The one-dimensional soft-Coulomb model of [He–He–H]⁺

Four electrons on a continuous line repel by w(r) = 1/√(r² + 1), in atomic units. Fixed nuclei of charges 2, 2 and 1 at x = −1.75, 0.25 and 1.75 attract each with v(x) = −2/√((x + 1.75)² + 1) − 2/√((x − 0.25)² + 1) − 1/√((x − 1.75)² + 1). E is the lowest singlet. Nuclear repulsion is not included.

Bounds, including those on v and orbital energies, are rounded outwards (lower ones down, upper ones up). Gaps come from the printed numbers.

Cutting the line at ±10 with Neumann conditions can only lower E, and v ≥ −0.520 outside. With one, two, three or four electrons out there, their repulsion dropped and the rest bounded as below, the energy is at least −7.021 − 0.520 = −7.541, −5.499 − 2 × 0.520 = −6.539, −3.090 − 3 × 0.520 = −4.650 or −4 × 0.520 = −2.080. So a lower bound for |x| < 10 holds on the whole line, up to −7.541.

At the nuclei, v(−1.75) = −2 − 2/√5 − 1/√13.25 = −3.169, v(0.25) = −2/√5 − 2 − 1/√3.25 = −3.449 and v(1.75) = −2/√13.25 − 2/√3.25 − 1 = −2.659. Inside the cuts, orbitals 1 to 4 have energies of at least −3.090, −2.534, −1.938, −1.432. Dropping w gives E ≥ −2 × 3.090 − 2 × 2.534 = −11.248.

A preliminary trial state gives E ≤ −8.01. Bazley's inequality w ≥ P[P(w + c)⁻¹P]⁻¹P − c holds for any projection P and shift c > 0. If P keeps the orbital products with energy under the cutoff −8.01 + 6c, all others stay at or above −8.01, and a finite matrix gives the bound. Projected singly, the pairs in the orbitals (1,1,2,2), even or odd under exchange, would trade means for harmonic means:
pair | number | ⟨w⟩ | 1/⟨1/(w + 0.1)⟩ − 0.1
(1,1) even | 1 | 0.720 | 0.655
(1,2) odd | 3 | 0.599 − 0.129 ≈ 0.470 | 0.430
(1,2) even | 1 | 0.599 + 0.129 ≈ 0.728 | 0.664
(2,2) even | 1 | 0.584 | 0.476
First order is about −11.248 + 0.720 + 3 × 0.470 + 0.728 + 0.584 ≈ −7.806. The cutoff −7.41 keeps 111 singlets and gives −8.026. The best trial state's main configurations in the first eight orbitals have these uncertified weights.
orbitals | energy | in that matrix's lowest state | in the best trial state
(1,1,2,2) | −2 × 3.090 − 2 × 2.534 = −11.248 | 0.8129 | 0.8087
(1,1,2,4) | −2 × 3.090 − 2.534 − 1.432 = −10.146 | 0.0995 | 0.1015
(1,2,2,3) | −3.090 − 2 × 2.534 − 1.938 = −10.096 | 0.0693 | 0.0699
(1,1,3,3) | −2 × 3.090 − 2 × 1.938 = −10.056 | 0.0113 | 0.0117
(1,1,2,3) | −2 × 3.090 − 2.534 − 1.938 = −10.652 | 0.0031 | 0.0032
(1,2,3,4) | −3.090 − 2.534 − 1.938 − 1.432 = −8.994 | 0.0010 | 0.0010
(1,1,4,4) | −2 × 3.090 − 2 × 1.432 = −9.044 | 0.0006 | 0.0006
all others | – | 0.0023 | 0.0034

Rayleigh–Ritz with walls at ±10 gives upper bounds, and gaps are relative to w's effect, 3.23.
c | cutoff | Neumann states | lower | upper | gap | time
0.1 | −7.41 | 111 | −8.026 | −8.013 | 0.40% | 70 ms
0.3 | −6.21 | 319 | −8.0189 | −8.0145 | 0.14% | 0.13 s
0.7 | −3.81 | 1566 | −8.01590 | −8.01503 | 0.027% | 1.5 s
So −8.01590 ≤ E ≤ −8.01503. Removing electrons in turn (the least spin is lowest, by Lieb–Mattis) leaves [He–He–H]²⁺ in [−7.01995, −7.01951], costing 0.99508 to 0.99639, then [He–He–H]³⁺ in [−5.49862, −5.49861], costing 1.52089 to 1.52134, then [He–He–H]⁴⁺ in [−3.08963, −3.08962], costing 2.40898 to 2.40900.

Moving the three nuclei gives:
spacings | nuclear repulsion | that plus E
1, 0.5 | 2w(0.5) + 4w(1) + 2w(1.5) = 5.7267 | [−3.4526, −3.4496]
1.5, 1 | 2w(1) + 4w(1.5) + 2w(2.5) = 4.3758 | [−4.2339, −4.2315]
2, 1.5 | 2w(1.5) + 4w(2) + 2w(3.5) = 3.447697 | [−4.56821, −4.56733]
2.5, 2 | 2w(2) + 4w(2.5) + 2w(4.5) = 2.8139 | [−4.6653, −4.6617]
3.5, 3 | 2w(3) + 4w(3.5) + 2w(6.5) = 2.0355 | [−4.6261, −4.6208]
So along this path the total has a local minimum between (2, 1.5) and (3.5, 3).